A dilute three-dimensional Bose gas with one repulsive step

Spinless bosons fill space, with ħ = mass = 1 and a pair potential v(r) that is 36 up to r = 1 and 0 beyond. We bound the ground-state energy per particle, e, in the thermodynamic limit, at the densities n = 0.00002, n = 10⁻⁷, n = 2×10⁻¹² and n = 5×10⁻¹⁹.

Bounds on e are rounded outwards (lower ones down, upper ones up), and the gaps between them come from the printed numbers. Each k² is rounded down.

Solve ∇²f = vf outwards, with sinh(κr)/r and cosh(κr)/r, κ = √v: κ = 6 gives f′/f = 5.0001 at r = 1. Matching 1 − a/r gives the scattering length a = 5.0001/6.0001 = 0.83334. Energies marked * are in units of the dilute limit, 2πna. The mean field would give e* ≤ 14.400.

Dyson's lemma. If −∇²f + vf = k²f has f > 0 and f′ ≥ 0 up to R, then integrating along rays in the other particles' Voronoi cells gives H ≥ k²X/2, where X counts the particles with a neighbour within R. The others form a packing, so their share is at most √2/(nR³) (Hales), and e ≥ k²(1 − share)/2.

From above, take such an f with f′(b) just above 0, scaled to 1 from b on. Its product over pairs has e = (n/2)∫g(v − ½∇²ln f) (Jackson–Feenberg). The bracket is nonnegative, and as f ≤ 1 the pair distribution obeys g ≤ f²/(1 − h)², with h = n∫(1 − f²). So e ≤ e₂/(1 − h)², where e₂ = (n/2)∫(f′² + vf²).

Quantity | n = 0.00002 | n = 10⁻⁷ | n = 2×10⁻¹² | n = 5×10⁻¹⁹
na³ | 0.0000116 | 5.79×10⁻⁸ | 1.16×10⁻¹² | 2.89×10⁻¹⁹
R | 51 | 310 | 12000 | 1.9×10⁶
k² | 0.0000194 | 8.43×10⁻⁸ | 1.44×10⁻¹² | 3.64×10⁻¹⁹
packed share | 0.533 | 0.475 | 0.409 | 0.412
e* ≥ | 0.0432 | 0.0422 | 0.0406 | 0.0408
b | 20 | 100 | 4000 | 600000
h | 0.01713 | 0.00211 | 0.0000671 | 3.79×10⁻⁷
e₂* | 1.05221 | 1.0101 | 1.0002 | 1.0000
e* ≤ | 1.0893 | 1.0144 | 1.0004 | 1.0001

Cells (Lieb–Yngvason). In Neumann cells of side ℓ, keep a share η of the kinetic energy, with gap Δ = ηπ²/(2ℓ²), and turn the rest into UX, with U = (1 − η)k²/2. In the constant state |0⟩ of p particles, let q be the chance that a pair is within R, and q₀ ≤ 1 its value without walls. Then ⟨X⟩ ≥ x = p(q/q₀)(1 − (1 − q₀)^(p−1)), and counting pairs gives ⟨X²⟩/⟨X⟩ ≤ w = min(p, p(p − 1)q[2 + (p − 2)(4q₀ + (p − 3)q)]/x). Since X ≥ X|0⟩⟨0|X/⟨X⟩, the cell's energy Eₚ is at least the smaller root of E² − (Δ + Uw)E + ΔUx, and E₁ = 0. If Eₚ ≥ μp − c up to a p at which Eₚ ≥ μp, superadditivity extends that to all p, and e ≥ μ − c/(nℓ³). The tables show a few p, and their x, w and Eₚ* use unrounded inputs.

n = 0.00002: ℓ = 47, R = 20, k² = 0.000337 and η = 0.3 give Δ* = 6.40, U* = 1.13 and q = 0.1896. Take μ* = 0.3228.
p | 2 | 4 | 6
x | 0.3792 | 1.620 | 3.022
w | 2.000 | 4.000 | 6.000
Eₚ* | 0.3283 | 1.203 | 1.942
Eₚ* − μ*p | −0.3173 | −0.0882 | 0.0052
The worst of all p ≤ 6 is p = 1, so e* ≥ 0.3228 − 0.3228/2.07646, which certifies 0.167.

n = 10⁻⁷: ℓ = 340, R = 92, k² = 0.00000326 and η = 0.3 give Δ* = 24.5, U* = 2.18 and q = 0.05998. Take μ* = 0.5539.
p | 2 | 4 | 10 | 16
x | 0.1200 | 0.6617 | 3.914 | 8.411
w | 2.000 | 3.028 | 10.00 | 16.00
Eₚ* | 0.2236 | 1.180 | 5.065 | 8.889
Eₚ* − μ*p | −0.8842 | −1.0356 | −0.474 | 0.0266
The worst of all p ≤ 16 is p = 4, so e* ≥ 0.5539 − 1.0356/3.9304, which certifies 0.290.

n = 2×10⁻¹²: ℓ = 20000, R = 2400, k² = 1.8×10⁻¹⁰ and η = 0.13 give Δ* = 153, U* = 7.48 and q = 0.006300. Take μ* = 1.155.
p | 2 | 8 | 16 | 31 | 46
x | 0.01260 | 0.3453 | 1.438 | 5.284 | 11.17
w | 2.000 | 2.415 | 3.735 | 8.822 | 17.75
Eₚ* | 0.08588 | 2.341 | 9.602 | 32.41 | 55.50
Eₚ* − μ*p | −2.22412 | −6.899 | −8.878 | −3.395 | 2.37
The worst of all p ≤ 46 is p = 16, so e* ≥ 1.155 − 8.878/16, which certifies 0.600.

n = 5×10⁻¹⁹: ℓ = 5.7×10⁶, R = 240000, k² = 1.8×10⁻¹⁶ and η = 0.035 give Δ* = 2030, U* = 33.2 and q = 0.0002981. Take μ* = 1.711.
p | 2 | 46 | 92 | 237 | 382
x | 0.0005962 | 0.6128 | 2.461 | 16.07 | 40.90
w | 2.000 | 2.637 | 4.564 | 19.38 | 48.16
Eₚ* | 0.01915 | 19.67 | 78.82 | 497.6 | 1082
Eₚ* − μ*p | −3.40285 | −59.036 | −78.592 | 92.093 | 428.398
The worst of all p ≤ 382 is p = 92, so e* ≥ 1.711 − 78.592/92.5965, which certifies 0.862.

Result | n = 0.00002 | n = 10⁻⁷ | n = 2×10⁻¹² | n = 5×10⁻¹⁹
e* ≥, cells reoptimized for Temple's Ux(Δ − Uw)/(Δ − Ux) | 0.145 | 0.258 | 0.588 | 0.861
best gap/upper bound | 85% | 71% | 40% | 14%